Moment hierarchy for a Kitaev–Γ-type model on the hyperoctagon lattice, K = (−1, −1, −1, −1), Γ = 1

Spins 1/2 with Pauli matrices σ = (X, Y, Z) sit on the infinite hyperoctagon lattice (the cubic three-coordinated net (10,3)-a). Its 3D cell has twelve sites (A1 to A8, B1 to B4), and B3(−1,1,0) is B3 shifted by (−1,1,0) cells. Each cell's 18 bonds form four symmetry classes:
class 1, K₁ = −1: x-bonds A1–B1, A2–B2, A4–B4, A8–B3(−1,1,0); z-bonds A3–B1, A5–B3, A6–B2, A7–B4 (making three-site paths)
class 2, K₂ = −1: y-bonds A1–A2, A3–A7(0,−1,1), A4–A8, A5–A6(0,−1,1) (making dimers)
class 3, K₃ = −1: x-bonds A3–A5(0,1,0), A6–A7(1,−1,0); z-bonds A1–A8(0,−1,0), A2–A4 (making dimers)
class 4, K₄ = −1: y-bonds B1–B3, B2–B4(1,0,0) (making dimers)
H = Σ K σᵞᵢσᵞⱼ + Γ Σ (σᵅᵢσᵝⱼ + σᵝᵢσᵅⱼ) counts each bond once, with Γ = 1. Here γ is the bond's own axis, and α and β are the other two. Bound the ground-state energy per site, e.

Bounds and proved ranges are rounded outwards (lower ends down, upper ends up), and a tiny safety margin can shift even round values. Gaps and percentages come from the printed numbers.

Let k₁, k₂, k₃, k₄ be the means of ⟨σᵞσᵞ⟩ over each class and g₁, g₂, g₃, g₄ those of ⟨σᵅσᵝ + σᵝσᵅ⟩ over each class. Then e = −(2/3)k₁ − (1/3)k₂ − (1/3)k₃ − (1/6)k₄ + (2/3)g₁ + (1/3)g₂ + (1/3)g₃ + (1/6)g₄. A symmetry that permutes the bonds' axes permutes X, Y and Z with them, by a rotation that includes time reversal if the permutation is odd. One bond is diagonal in Bell states, with levels 1, 1, −3, 1. Term by term, e ≥ −(3/2) × 3 = −4.5000.

Any state bounds e from above. These repeat a unit along the given cell vectors, perhaps with commuting or disjoint gates on top, so that interval arithmetic can evaluate them on the infinite lattice.
optimized unit | repeated by | e ≤
24 unentangled spins | (1,1,0) (1,0,−1) (1,−1,0) | −1.4301
24 spins with 36 commuting gates exp(−iθSᶻSᶻ), one a bond, in local axes | (1,1,0) (1,0,−1) (1,−1,0) | −1.9953
one 16-site and one 8-site cluster | (1,1,0) (1,0,−1) (1,−1,0) | −1.8702
one 16-site and one 8-site cluster joined by three 4-site and four 3-site gates | (1,1,0) (1,0,−1) (1,−1,0) | −2.0694

The matrix ⟨P†Q⟩ over any list of operators is positive semidefinite in every state. A ground state averaged over symmetries keeps its energy, so entries can be equated under translations and 8 point operations, and many vanish or coincide by spin symmetries and time reversal. Optimizing over the remaining entries, or moments, is a semidefinite program, whose dual certificate is verified in interval arithmetic. Lists are centred on A1 and B1, with 1 included, and reach is the sum of an operator's sites' distances from the centre, in bonds. For example, with A1, B1, A2, A8(0,−1,0) as sites 0 to 3, the matrix's real part includes
P \ Q | X₀ | X₁ | Y₃ | iZ₀Y₂ | iZ₀Z₁
X₀ | 1 | k₁ | (1/2)g₃ | k₂ | ⟨Y₀Z₁⟩
X₁ | k₁ | 1 | ⟨X₁Y₃⟩ | 0 | ⟨Z₀Y₁⟩
Y₃ | (1/2)g₃ | ⟨X₁Y₃⟩ | 1 | 0 | 0
iZ₀Y₂ | k₂ | 0 | 0 | 1 | ⟨Z₁Y₂⟩
iZ₀Z₁ | ⟨Y₀Z₁⟩ | ⟨Z₀Y₁⟩ | 0 | ⟨Z₁Y₂⟩ | 1

rung | operators added (how many at each centre) | moments | e ≥ | relative gap to −2.0694 | seconds
1 | X, Y, Z to reach 1 (12+12); H's own bond strings to reach 1 (9+9) | 67 | −2.5981 | 26% | <0.1
2 | X, Y, Z to reach 2 (30+30); H's own bond strings to reach 3 (27+27) | 577 | −2.5981 | 26% | 0.1
3 | other Pauli strings on bonds to reach 1 (18+18) | 901 | −2.5001 | 21% | 0.3
4 | X, Y, Z to reach 5 (243+243); other Pauli strings on bonds to reach 3 (54+54) | 5903 | −2.3112 | 12% | 57
Three-spin products live on connected triples.

Starting from rung 3's −2.5001, each group of operators is either dropped or extended by one shell, and the extensions' gains were used to choose rung 4:
operators | e ≥ if dropped | next reach (how many) | moments | e ≥ if extended
X, Y, Z | −2.5981 | 3 (66+66) | 1483 | −2.3774
H's own bond strings | −2.5001 | 5 (63+63) | 2448 | −2.5001
other Pauli strings on bonds | −2.5981 | 3 (54+54) | 2545 | −2.4159
three-spin products | absent | 2 (81+81) | 2095 | −2.5001
Of the extensions that were run, that of X, Y, Z gains most, 0.1227 or 28% of that rung's gap.

Rung 4 raises the −4.5000 found by hand to −2.3112, with a separate certificate that isn't printed. So −2.3112 ≤ e ≤ −2.0694, which is 0.6393 to 0.8811 below the unentangled state's −1.4301. Diagonalizing 12 sites with periods (1,0,0) (0,1,0) (0,0,1) gives an uncertified −2.0525, which the upper bound rules out for the infinite lattice. Minimizing and maximizing a mean under rung 3 and e ≤ −2.0694 bounds it too.
symmetry-averaged mean | rung 4, uncertified | best trial state | proved range
k₁ | 0.518 | 0.508 | −0.071 to 0.708
k₂ | 0.518 | 0.491 | −0.404 to 0.952
k₃ | 0.510 | 0.410 | not run
k₄ | 0.498 | 0.307 | not run
g₁ | −1.028 | −0.925 | not run
g₂ | −1.015 | −0.792 | not run
g₃ | −1.034 | −1.009 | not run
g₄ | −1.031 | −0.975 | −1.958 to 1.271

At other values of Γ, rung 3 and a state with commuting gates, its repeating unit and angles chosen afresh for each row, give these bounds, beside some of the rung's uncertified means:
Γ | e ≥ | e ≤ | relative gap | g₁ | g₂ | g₃ | g₄
0.25 | −1.2579 | −1.0045 | 25% | −1.09 | −1.09 | −1.09 | −1.09
0.5 | −1.6693 | −1.3324 | 25% | −1.10 | −1.10 | −1.10 | −1.10
0.75 | −2.0839 | −1.6631 | 25% | −1.11 | −1.11 | −1.11 | −1.11
1.25 | −2.9171 | −2.3283 | 25% | −1.11 | −1.11 | −1.11 | −1.11
1.5 | −3.3348 | −2.6620 | 25% | −1.11 | −1.11 | −1.11 | −1.11
2 | −4.1714 | −3.3305 | 25% | −1.12 | −1.12 | −1.12 | −1.12